Moment hierarchy for the spin-1/2 Heisenberg model on the deltoidal trihexagonal lattice with centred squares, J = (1, 1, 1, 1, 1)

Spins 1/2 sit on the infinite deltoidal trihexagonal lattice with centred squares. Its 2D cell has twelve sites (A, B1 to B3, C1, C2, D1 to D6), and B1(−1,1) is B1 shifted by (−1,1) cells. Each cell's 36 bonds form five symmetry classes:
class 1, J₁ = 1: A–B1, A–B1(−1,1), A–B2, A–B2(0,1), A–B3, A–B3(−1,0) (making a connected net)
class 2, J₂ = 1: B1–C1, B1–C2, B2–C1, B2–C2(−1,0), B3–C1(0,1), B3–C2 (making a connected net)
class 3, J₃ = 1: B1–D1, B1–D2, B1–D3, B1–D5, B2–D1, B2–D2(−1,0), B2–D4(−1,0), B2–D6(0,−1), B3–D3(0,1), B3–D4, B3–D5, B3–D6 (spokes, making a connected net)
class 4, J₄ = 1: C1–D1, C1–D3, C1–D6(0,−1), C2–D2, C2–D4, C2–D5 (spokes, making three-arm stars)
class 5, J₅ = 1: A–D1, A–D2(−1,1), A–D3(−1,1), A–D4(−1,0), A–D5, A–D6 (spokes, making six-arm stars)
H = Σ J Sᵢ·Sⱼ counts each bond once, with ħ = 1. Bound the ground-state energy per site, e.

Bounds and proved ranges are rounded outwards (lower ends down, upper ends up), and a tiny safety margin can shift even round values. Gaps and percentages come from the printed numbers.

Let c₁, c₂, c₃, c₄, c₅ be the means of ⟨S·S⟩ over each class. Then e = 0.5 c₁ + 0.5 c₂ + c₃ + 0.5 c₄ + 0.5 c₅. Squares give a first bound. Their four-spin terms cancel by S×S = iS, and an unbonded pair is given its extreme S·S.
Let S be A's spin, and L₁ the sum over B1, B1(−1,1), B2, B2(0,1), B3, B3(−1,0) and L₅ the sum over D1, D2(−1,1), D3(−1,1), D4(−1,0), D5, D6. For U = −6S − 0.5 L₁ − 0.5 L₅ + iS×(L₁ + L₅) and V = 3 + S·(L₁ + L₅),
  0 ≤ U†·U + V² = 36 + 22S·L₁ + 22S·L₅ + L₁² + 2L₁·L₅ + L₅².
On average S·L₁ = 6c₁, S·L₅ = 6c₅, L₁² ≤ 12, L₁·L₅ ≤ 6 + 12c₃ and L₅² ≤ 12, so 132c₁ + 24c₃ + 132c₅ ≥ −72.
Let S be B1's spin, and L₁ the sum over A, A(1,−1), L₂ the sum over C1, C2 and L₃ the sum over D1, D2, D3, D5. For U = −4S − 0.5 L₁ − 0.5 L₂ − 0.5 L₃ + iS×(L₁ + L₂ + L₃) and V = 2 + S·(L₁ + L₂ + L₃),
  0 ≤ U†·U + V² = 16 + 14S·L₁ + 14S·L₂ + 14S·L₃ + L₁² + 2L₁·L₂ + 2L₁·L₃ + L₂² + 2L₂·L₃ + L₃².
On average S·L₁ = 2c₁, S·L₂ = 2c₂, S·L₃ = 4c₃, L₁² ≤ 2, L₁·L₂ ≤ 1, L₁·L₃ ≤ 1 + 4c₅, L₂² ≤ 2, L₂·L₃ ≤ 1 + 4c₄ and L₃² ≤ 6, so 28c₁ + 28c₂ + 56c₃ + 8c₄ + 8c₅ ≥ −32.
Let S be C1's spin, and L₂ the sum over B1, B2, B3(0,−1) and L₄ the sum over D1, D3, D6(0,−1). For U = −3S − 0.5 L₂ − 0.5 L₄ + iS×(L₂ + L₄) and V = 1.5 + S·(L₂ + L₄),
  0 ≤ U†·U + V² = 9 + 10S·L₂ + 10S·L₄ + L₂² + 2L₂·L₄ + L₄².
On average S·L₂ = 3c₂, S·L₄ = 3c₄, L₂² ≤ 3.75, L₂·L₄ ≤ 0.75 + 6c₃ and L₄² ≤ 3.75, so 30c₂ + 12c₃ + 30c₄ ≥ −18.
Let S be D1's spin, and L₃ the sum over B1, B2, L₄ the spin of C1 and L₅ the spin of A. For U = −2S − 0.5 L₃ − 0.5 L₄ − 0.5 L₅ + iS×(L₃ + L₄ + L₅) and V = 1 + S·(L₃ + L₄ + L₅),
  0 ≤ U†·U + V² = 4 + 6S·L₃ + 6S·L₄ + 6S·L₅ + L₃² + 2L₃·L₄ + 2L₃·L₅ + L₄² + 2L₄·L₅ + L₅².
On average S·L₃ = 2c₃, S·L₄ = c₄, S·L₅ = c₅, L₃² ≤ 2, L₃·L₄ = 2c₂, L₃·L₅ = 2c₁, L₄² = 0.75, L₄·L₅ ≤ 0.25 and L₅² = 0.75, so 4c₁ + 4c₂ + 12c₃ + 6c₄ + 6c₅ ≥ −8.
Multiplying by 0.001111, 0.005197, 0.004886 and 0.05197 and adding gives e ≥ −0.75001 + R, with the remainder R = −0.00005 c₁ + 0.00003 c₂ + 0.00004 c₃ + 0.00003 c₄ − 0.00005 c₅ (rounded away from zero). Since c₁ ≤ 1/4, c₂ ≥ −3/4, c₃ ≥ −3/4, c₄ ≥ −3/4 and c₅ ≤ 1/4, R ≥ −0.0001. So e ≥ −0.7502.

Any state bounds e from above. These repeat a unit along the given cell vectors, perhaps with commuting or disjoint gates on top, so that interval arithmetic can evaluate them on the infinite lattice.
optimized unit | repeated by | e ≤
twelve unentangled spins | (1,0) (0,1) | −0.375 + 10⁻⁶
twelve spins with 36 commuting gates exp(−iθSᶻSᶻ), one a bond, in local axes | (1,0) (0,1) | −0.4948
one 12-site cluster | (1,0) (0,1) | −0.4870
one 12-site cluster joined by two 4-site gates | (1,0) (0,1) | −0.5162

The matrix ⟨P†Q⟩ over any list of operators is positive semidefinite in every state. A ground state averaged over symmetries keeps its energy, so entries can be equated under translations and 12 point operations, and many vanish or coincide by spin symmetries and time reversal. Optimizing over the remaining entries, or moments, is a semidefinite program, whose dual certificate is verified in interval arithmetic. Lists are centred on A, B1, C1 and D1, with 1 included, and reach is the sum of an operator's sites' distances from the centre, in bonds. For example, with A, B1, D1 as sites 0 to 2, the matrix's real part, summed over components, includes
P \ Q | S₀ | S₁ | S₂ | iS₀×S₁ | iS₀×S₂
S₀ | 3/4 | c₁ | c₅ | −c₁ | −c₅
S₁ | c₁ | 3/4 | c₃ | c₁ | 0
S₂ | c₅ | c₃ | 3/4 | 0 | c₅
iS₀×S₁ | −c₁ | c₁ | 0 | 3/8 − (1/2)c₁ | (1/2)c₃
iS₀×S₂ | −c₅ | 0 | c₅ | (1/2)c₃ | 3/8 − (1/2)c₅

rung | operators added (how many at each centre) | moments | e ≥ | relative gap to −0.5162 | uncertified c₁, c₂, c₃, c₄, c₅ | seconds
1 | Sᵢ to reach 1 (13+9+7+5) | 21 | −1.1251 | 118% | −0.37, −0.38, −0.38, −0.37, −0.38 | <0.1
2 | Sᵢ to reach 4 (145+121+79+108) | 312 | −1.1251 | 118% | −0.38, −0.38, −0.38, −0.38, −0.37 | 0.4
3 | Sᵢ·Sⱼ on bonds to reach 2 (24+16+12+8) | 353 | −0.7501 | 45% | −0.25, −0.25, −0.25, −0.25, −0.25 | 0.7
4 | Sᵢ×Sⱼ on bonds to reach 2 (24+16+12+8) | 427 | −0.6138 | 19% | −0.14, −0.14, −0.24, −0.27, −0.20 | 0.8
5 | rank-2 SᵢSⱼ on bonds to reach 2 (24+16+12+8) | 427 | −0.6138 | 19% | −0.14, −0.14, −0.24, −0.27, −0.20 | 1
6 | products of spins two steps apart to reach 2 (234+120+63+60) | 1363 | −0.5829 | 13% | −0.09, −0.08, −0.25, −0.30, −0.20 | 4
7 | Sᵢ to reach 5 (229+193+145+180); Sᵢ·Sⱼ on bonds to reach 4 (84+64+42+52); Sᵢ×Sⱼ on bonds to reach 4 (84+64+42+52); rank-2 SᵢSⱼ on bonds to reach 4 (84+64+42+52) | 3986 | −0.5813 | 13% | −0.09, −0.08, −0.25, −0.30, −0.20 | 32
Rank 2 is the symmetric traceless part of the tensor product, and pairs two steps apart get all three products. The levels of a six-arm star require 6c₁ ≥ −2, but rungs 1 and 2 have −2.22 and −2.28. Rung 3 has −1.50.

Starting from rung 6's −0.5829, each group of operators is either dropped or extended by one shell, and the extensions' gains were used to choose rung 7:
operators | e ≥ if dropped | next reach (how many) | moments | e ≥ if extended
Sᵢ | −0.5972 | 5 (229+193+145+180) | 1539 | −0.5819
Sᵢ·Sⱼ on bonds | −0.5829 | 3 (60+44+30+30) | 1790 | −0.5829
Sᵢ×Sⱼ on bonds | −0.5943 | 3 (60+44+30+30) | 2196 | −0.5823
rank-2 SᵢSⱼ on bonds | −0.5829 | 3 (60+44+30+30) | 2605 | −0.5829
products of spins two steps apart | −0.6138 | not run | – | –
Dropping products of spins two steps apart costs most, 0.0309 or 46% of that rung's gap. Of the extensions that were run, that of Sᵢ gains most, 0.001 or 1.5% of that rung's gap. Adding Sᵢ·Sⱼ on bonds gained 0.375 at first, but none of that is lost by dropping them now.

Rung 7 raises the −0.7502 worked out above to −0.5813, with a separate certificate that isn't printed. So −0.5813 ≤ e ≤ −0.5162, which is 0.1412 to 0.2063 below the unentangled state's −0.375. Minimizing and maximizing a mean under rung 6 and e ≤ −0.5162 bounds it too.
symmetry-averaged mean | rung 7, uncertified | best trial state | proved range
c₁ | −0.085 | −0.074 | −0.317 to 0.191
c₂ | −0.078 | −0.042 | −0.373 to 0.217
c₃ | −0.251 | −0.232 | not run
c₄ | −0.297 | −0.291 | not run
c₅ | −0.201 | −0.162 | −0.328 to 0.158
S·S on A–C1 (2 steps) | 0.147 | not run | ≥ −0.137
S·S on A–D2 (2 steps) | −0.068 | not run | −0.265 to 0.186
S·S on A–B1(−1,0) (3 steps) | −0.048 | not run | ≥ −0.352
S·S on A–D1(1,0) (3 steps) | −0.082 | not run | not run
S·S on A–C1(1,0) (4 steps) | 0.112 | not run | not run

At other values of J₃, rung 6 and a state with commuting gates, its repeating unit and angles chosen afresh for each row, give these bounds, beside some of the rung's uncertified means:
J₃ | e ≥ | e ≤ | relative gap | c₃ | S·S on A–C1
0.25 | −0.5514 | −0.5384 | 2.4% | 0.24 | 0.20
0.5 | −0.5024 | −0.4781 | 5.1% | 0.04 | 0.19
0.75 | −0.5270 | −0.4575 | 15% | −0.19 | 0.17
1.25 | −0.6499 | −0.5531 | 18% | −0.28 | 0.14
1.5 | −0.7235 | −0.6215 | 16% | −0.30 | 0.14
2 | −0.8826 | −0.7727 | 14% | −0.33 | 0.16